Bound states of a waveguide link with two leads

· · · ↑
· A B C
· D · ↓
E F · ·

The lettered columns are 2, 1, 3 and 3 wide, and the rows, from the top, 3, 2 and 3 high. Each arrow continues its row or column to infinity. With hard walls, bound the eigenvalues λₙ of −∇² below the continuum.

Bounds are rounded outwards (lower ones down, upper ones up). Gaps and binding energies come from the printed numbers.

The leads are 3 wide, so the continuum's edge is π²/9 = 1.096623. Cutting off the leads and separating these pieces, with Neumann conditions on all sides that aren't entirely wall, can only lower any level that lies below the edge:

piece | size | hard on | levels/π²
AD | 1×5 | left, top | too high: (1/2)² + (1/10)² = 13/50
B | 3×3 | bottom, top | too high: 0 + (1/3)² = 1/9
C | 3×3 | right | (1/6)² + 0 = 1/36; too high: (1/6)² + (1/3)² = 5/36
EF | 3×3 | left, right, bottom | too high: (1/3)² + (1/6)² = 5/36

With one value below 1/9, at most one level lies there. Hard walls around ABC give 58/441, too high to show binding.

Cut each lead off. A hard wall at the cut raises the levels. A Robin wall with the coefficient κ = √(t − ε), where t is that lead's threshold, can only lower any level that lies below the energy ε. With ε at the edge, finite elements (Lehmann–Goerisch from below, Ritz from above) bracket the count:

lead kept, in widths | Robin levels ≥ | hard levels ≤ | count | time
0 | 0.6857, 1.569 | 1.297 | 0 to 1 | 0.3 s
1/2 | 0.8439, 1.339 | 0.9524, 1.609 | 1 | 0.3 s
3/2 | 0.8827, 1.160 | 0.8892, 1.355 | 1 | 0.4 s

Putting ε at the level gives the lower bound below, and trial tails that decay at the rate κ give the upper one. Binding is the edge minus the upper bound.

n | κ | lower | upper | binding/edge | gap/binding
1 | 0.4589 | 0.885879 | 0.885892 | 19.2% | 0.0062%

So exactly one level lies below the edge. The maps give the trial probabilities in percent (uncertified).

n = 1, with 23% in the leads:
 · <1 16 61
 · <1  ·  ·
<1 <1  ·  ·